Five protons and five neutrons in the 0f7/2 shell with pairing and a quadrupole force: bounds on the lowest T = 0 level

Five protons and five neutrons occupy one j = 7/2 orbit, a finite basis of 16 states, as in the simplest model of ⁵⁰Mn on a ⁴⁰Ca core. In MeV,
H = −5 n₀ − 0.81 n₁ − 0.47 n₂ − 0.05 n₃ + 0.33 n₄ + 0.52 n₅ + 0.33 n₆ − 0.47 n₇,
where n_J counts the pairs of angular momentum J = 0, …, 7 (isospin 1 for even J, 0 for odd). The pair energies are those of a quadrupole–quadrupole attraction, rounded, with a further 4 MeV of attraction for J = 0. Bound E, the lowest of the 90 levels with isospin T = 0 and any total spin I.

After allowing for any numerical error, bounds are rounded outwards (lower ones down, upper ones up), and the certificate's collected terms down. Gaps and percentages come from the printed numbers.

⟨H⟩ depends only on the mean n_J ≥ 0, so minimizing it under any conditions that every state obeys bounds E from below. There are 10·9/2 = 45 pairs, so E ≥ 45·(−5) = −225. Written as a sum over pairs, T² fixes Y = n₀ + n₂ + n₄ + n₆ at T(T + 1)/2 + 3·10·8/8 = 30. These sum rules give −162.15, at n₀ = 30 and n₁ = 15.

The square of the rank-k multipole operator (k = 1, …, 7) can't be negative. Recoupled into pairs, it is G_k = 10 + 2 Σ R_k(J) n_J ≥ 0, with R_k(J) = −8(−1)^J{7/2 7/2 J; 7/2 7/2 k} (a 6j symbol). The isovector one (k ≥ 1) is G′_k = 30 + 2 (Σ_(J even) − 3 Σ_(J odd)) R_k(J) n_J ≥ 0. The six holes form pairs too. In a channel of w = 2J + 1 (singlet) or 3(2J + 1) (triplet) states, reordering the operators counts h_J = n_J + w(1 − 2·10/16) ≥ 0 of them, so n₀ ≥ 3/4, n₁ ≥ 3/4, n₂ ≥ 15/4, n₃ ≥ 7/4, n₄ ≥ 27/4, n₅ ≥ 11/4, n₆ ≥ 39/4 and n₇ ≥ 15/4. The SO(5) quasi-spin Casimir gives n₀ = [(10 − v)(12 − v)/4 + t(t + 1)]/8 at seniority v and reduced isospin t. State counting allows (v, t) = (2, 0), (4, 1) and (6, 0), with n₀ = 5/2, 7/4 and 3/4, so n₀ ≤ 5/2.

Of these 23 inequalities the minimum violates 13. Each step imposes the violated one that raises the bound most. Only the closest runners-up are named, and bounds come from the unrounded minima.
1. Imposing n₀ ≤ 5/2 gives E ≥ −37.58, at n₀ = 5/2, n₁ = 15 and n₂ = 55/2. In its place, G′₇ (which was −100) would give −76.88, G₃ (which was −69) would give −80.44 and G₅ (which was −51) would give −85.71.
2. G₁ = 10 − (126 n₀ + 118 n₁ + 102 n₂ + 78 n₃ + 46 n₄ + 6 n₅ − 42 n₆ − 98 n₇)/63 is −67.6 there. Imposing G₁ ≥ 0 gives E ≥ −26.81, at n₀ = 5/2, n₂ = 245/12, n₆ = 85/12 and n₇ = 15. In its place, n₆ ≥ 39/4 would give −29.78, G₆ (which was −13) would give −31.61 and G′₇ (which was −71) would give −31.89.
3. G′₁ = 30 − (126 n₀ − 354 n₁ + 102 n₂ − 234 n₃ + 46 n₄ − 18 n₅ − 42 n₆ + 294 n₇)/63 is −220/3 there. Imposing G′₁ ≥ 0 gives E ≥ −22.21, at n₀ = 5/2, n₁ = 385/72, n₂ = 595/48, n₆ = 725/48 and n₇ = 695/72. In its place, n₅ ≥ 11/4 would give −22.50.
4. G₃ = 10 − (462 n₀ + 286 n₁ + 22 n₂ − 186 n₃ − 202 n₄ + 6 n₅ + 238 n₆ − 98 n₇)/231 is −14.3 there. Imposing G₃ ≥ 0 gives E ≥ −16.98, at n₀ = 5/2, n₁ = 385/72, n₂ ≈ 5.86, n₄ ≈ 10.70, n₆ ≈ 10.94 and n₇ = 695/72. In its place, n₄ ≥ 27/4 would give −18.91.
5. Imposing n₅ ≥ 11/4 gives E ≥ −14.16, at n₀ = 5/2, n₁ ≈ 4.02, n₂ ≈ 6.30, n₄ ≈ 9.98, n₅ = 11/4, n₆ ≈ 11.22 and n₇ ≈ 8.23. In its place, G′₂ (which was −27) would give −16.68.
6. Imposing n₃ ≥ 7/4 gives E ≥ −14.06, at n₀ = 5/2, n₁ = 187/72, n₂ ≈ 7.690, n₃ = 7/4, n₄ ≈ 7.701, n₅ = 11/4, n₆ ≈ 12.109 and n₇ = 569/72. In its place, G′₂ (which was −7.2) would give −14.08.
Now all 23 hold. For a certificate, subtract the conditions with rounded multipliers, collect terms, and give all 45 pairs the lowest coefficient:
H ≥ H − 3.641 (5/2 − n₀) − 0.3553 G₁ − 0.1447 G′₁ − 0.3667 G₃ − 1.025 h₅ − 0.06071 h₃ − 0.8777 (Y − 30)
≥ 8.5924 − 0.5033 n₀ − 0.5036 n₁ − 0.5033 n₂ − 0.5036 n₃ − 0.5033 n₄ − 0.5030 n₅ − 0.5033 n₆ − 0.5030 n₇
≥ 8.5924 − 45·0.5036 ≥ −14.07. The unrounded certificate, which isn't printed, proves the stronger −14.06.
Leaving out one group at a time, the linear program falls to −18.55 without seniority, to −16.09 without the hole pairs, to −15.89 without the odd-rank G_k and to −14.84 without the G′_k, and can spare the even-rank G_k.

Trial states in this sector bound E from above. The best T = 0 vector in 256 determinants (60 ms), with n_J ≈ 2.42, 2.14, 5.30, 2.90, 8.97, 4.04, 13.31, 5.92, gives E ≤ −9.78. The best vector's excess of 4.29 MeV over −14.07 comes from the certificate's terms (multiplier times value in the unrounded state), led by 0.1447·15.2 for G′₁ (51%), 1.025·1.29 for h₅ (31%), 0.3667·0.882 for G₃ (8%) and 3.641·0.0832 for (5/2 − n₀) (7%).

For O of the form a†a†a† (T1) or a†a†a (T2), the three-body terms of O†O + OO† ≥ 0 cancel, which leaves 37 matrix conditions on the n_J, of size ≤ 8. Step 6 violates 17, above all T2 at rank 1/2 and isospin 1/2. That one implies −101 n₀ − 105 n₁ − 5 n₂ + 146 n₃ + 112 n₄ − 25 n₅ − 75 n₆ + 39 n₇ ≥ 0, where step 6 has −114, and this cut alone gives −13.74. With all 37, a minimum (uncertified) has n_J ≈ 2.50, 1.90, 7.12, 2.79, 7.92, 3.05, 12.46, 7.26.
conditions | E ≥ | gap | time
sum rules | −162.15 | 1912% | <1 ms
linear program | −14.06 | 54% | 1 ms
+ T1 | −13.99 | 53% | 20 ms
+ T2 | −12.62 | 36% | 40 ms
Gaps to the upper bound are shares of the 7.97 MeV of binding below −1.81, the mean energy of all T = 0 states. So −12.62 ≤ E ≤ −9.78 MeV, with the lower bound from the T2 row, whose own certificate isn't printed.

For 10 nucleons, each isospin has its own value of Y, and so its own two lower bounds and upper bound:
T | levels | linear program | + T1, T2 | E ≤
0 | 90 | −14.06 | −12.62 | −9.78
1 | 124 | −16.80 | −14.58 | −14.45
2 | 38 | −9.17 | −8.27 | −5.96
3 | 4 | −6.14 | −6.14 | −6.13
This proves that T = 1 lies lowest, by at least 1.83 MeV.